Which solvable potential comes closest to a Woods–Saxon well?

In the continuum in three dimensions, H = −21∇² + V(r), in MeV and fm, with V(r) = −50/(1 + e^((r − 5.5)/0.5)). With n radial nodes, bound the levels (n = 0, ℓ = 0), (n = 0, ℓ = 1) and (n = 1, ℓ = 0) by pointwise comparison with solvable potentials. Errors, in brackets, are relative to the binding energy.

Bounds are rounded outwards (lower ones down, upper ones up). Errors and the gap come from the printed numbers.

Let U be V plus the centrifugal term. If U − W ≥ c everywhere, min–max puts each level above c plus W's level, and U − W ≤ c puts it below. Each c is proved in interval arithmetic, for rounded parameters. Only some of the forms tried are listed. On each side the last is the best, leaving aside any that barely improves on a simpler one. Errors are measured from the middle of the node count's interval.

For n = 0, ℓ = 0, U = −50/(1 + e^((r − 5.5)/0.5)), and a validated node count gives −43.08 < E < −43.07.
- The Coulomb form, W = 21[s(s − 1)/r² − b/r], has the level 21[−b²/(2n + 2s)²]. With s = 1 and b = 0.603: W = −12.663/r and U − W ≥ −45.56, tightest at r ≈ 3.3. Adding 21[−(0.603/2)²] ≈ −1.91 gives E ≥ −47.5 (10%).
- The Pöschl–Teller form, W = 21[α²s(s − 1)/sinh²(αr) − α²b(b + 1) sech²(αr)], has the level 21[−α²(b − s − 2n)²] if b > s + 2n. With α = 0.077, s = 1 and b = 20: W = −52.29378 sech²(0.077r) and U − W ≥ −0.44, tightest at r ≈ 3.6. Adding 21[−(0.077·19)²] ≈ −44.95 gives E ≥ −45.4 (5.4%).
- From below, the search found no gain from moving s away from 1 in the Coulomb form.
- The oscillator form, W = 21[s(s − 1)/r² + b²r²], has the level 21[b(4n + 2s + 1)]. With s = 1 and b = 0.224: W = 1.053696r² and U − W ≤ −49.99, tightest at r ≈ 0 and 6.3. Adding 21[0.224·3] ≈ 14.11 gives E ≤ −35.8 (17%).
- Pseudoharmonic, with s = 1.52 and b = 0.246: W = 16.5984/r² + 1.270836r² and U − W ≤ −59.14, tightest at r ≈ 1.9 and 6.2. Adding 21[0.246·4.04] ≈ 20.87 gives E ≤ −38.2 (11%).
- The trigonometric Rosen–Morse form, W = 21[s(s − 1)α²/sin²(αr) − bα cot(αr)], has the level 21[−b²/(2n + 2s)² + α²(n + s)²] inside a wall at π/α. With α = 0.54, s = 1.26 and b = 0.208: W = 2.00609136/sin²(0.54r) − 2.35872 cot(0.54r) and U − W ≤ −51.24, tightest at r ≈ 2.0 and 4.7. Adding 21[0.6804² − (0.208/2.52)²] ≈ 9.58 gives E ≤ −41.6 (3.4%).
The gap is 8.8%. This is how far the two best curves lie from U:
r | 0.82 | 1.7 | 2.8 | 4 | 5.1
probability inside r | 2% | 15% | 50% | 85% | 98%
Pöschl–Teller, below | 2.53 | 1.87 | 0.60 | 0.44 | 10.93
trigonometric Rosen–Morse, above | 4.71 | 0.11 | 0.41 | 0.87 | 3.08

For n = 0, ℓ = 1, U = −50/(1 + e^((r − 5.5)/0.5)) + 42/r², and a validated node count gives −36.37 < E < −36.36.
- Coulomb, with s = 2 and b = 2.1: W = 42/r² − 44.1/r and U − W ≥ −36.79, tightest at r ≈ 3.8. Adding 21[−(2.1/4)²] ≈ −5.79 gives E ≥ −42.6 (17%).
- Pöschl–Teller, with α = 0.11, s = 2 and b = 14.5: W = 0.5082/sinh²(0.11r) − 57.108975 sech²(0.11r) and U − W ≥ −0.14, tightest at r ≈ 4.0 and ∞. Adding 21[−(0.11·12.5)²] ≈ −39.70 gives E ≥ −39.9 (9.7%).
- The Morse form, W = 21[α²b²(e^(−2α(r − s)) − 2e^(−α(r − s)))], has the level 21[−α²(b − n − ½)²] if b > n + ½, on the whole line, which only lowers it. With α = 0.26, s = 3.23 and b = 5.72: W = 46.44704064[e^(−0.52(r − 3.23)) − 2e^(−0.26(r − 3.23))] and U − W ≥ −0.1, tightest at r ≈ 1.7, 4.1 and ∞. Adding 21[−(0.26·5.22)²] ≈ −38.68 gives E ≥ −38.8 (6.7%).
- Kratzer, with s = 9.9 and b = 53.3: W = 1850.31/r² − 1119.3/r and U − W ≤ 123.76, tightest at r ≈ 3.3 and 6.3. Adding 21[−(53.3/19.8)²] ≈ −152.18 gives E ≤ −28.4 (22%).
- Pseudoharmonic, with s = 3.28 and b = 0.284: W = 157.0464/r² + 1.693776r² and U − W ≤ −77.61, tightest at r ≈ 2.9 and 6.0. Adding 21[0.284·7.56] ≈ 45.09 gives E ≤ −32.5 (11%).
- Trigonometric Rosen–Morse, with α = 0.46, s = 2.24 and b = 0.0628: W = 12.34254336/sin²(0.46r) − 0.606648 cot(0.46r) and U − W ≤ −57.6, tightest at r ≈ 2.7 and 5.0. Adding 21[1.0304² − (0.0628/4.48)²] ≈ 22.29 gives E ≤ −35.3 (2.9%).

For n = 1, ℓ = 0, U = −50/(1 + e^((r − 5.5)/0.5)), and a validated node count gives −25.60 < E < −25.59.
- Coulomb, with s = 1 and b = 2.1: W = −44.1/r and U − W ≥ −36.79, tightest at r ≈ 3.8. Adding 21[−(2.1/4)²] ≈ −5.79 gives E ≥ −42.6 (66%).
- Morse, with α = 0.23, s = 1.46 and b = 7.25: W = 58.39168125[e^(−0.46(r − 1.46)) − 2e^(−0.23(r − 1.46))] and U − W ≥ −0.92, tightest at r ≈ 0, 4.2 and ∞. Adding 21[−(0.23·5.75)²] ≈ −36.73 gives E ≥ −37.7 (47%).
- Pöschl–Teller, with α = 0.13, s = 1 and b = 12.7: W = −61.749051 sech²(0.13r) and U − W ≥ −0.09, tightest at r ≈ 4.2 and ∞. Adding 21[−(0.13·9.7)²] ≈ −33.39 gives E ≥ −33.5 (31%).
- Oscillator, with s = 1 and b = 0.224: W = 1.053696r² and U − W ≤ −49.99, tightest at r ≈ 0 and 6.3. Adding 21[0.224·7] ≈ 32.93 gives E ≤ −17.0 (34%).
- Pseudoharmonic, with s = 1.16 and b = 0.234: W = 3.8976/r² + 1.149876r² and U − W ≤ −54.13, tightest at r ≈ 1.4 and 6.3. Adding 21[0.234·7.32] ≈ 35.97 gives E ≤ −18.1 (29%).
- Trigonometric Rosen–Morse, with α = 0.5, s = 1.33 and b = 0.484: W = 2.304225/sin²(0.5r) − 5.082 cot(0.5r) and U − W ≤ −49.38, tightest at r ≈ 1.5 and 5.2. Adding 21[1.165² − (0.484/4.66)²] ≈ 28.28 gives E ≤ −21.1 (18%).

By these comparisons, the step from (n = 0, ℓ = 1) up to (n = 1, ℓ = 0) is between 1 and 18, which proves their order.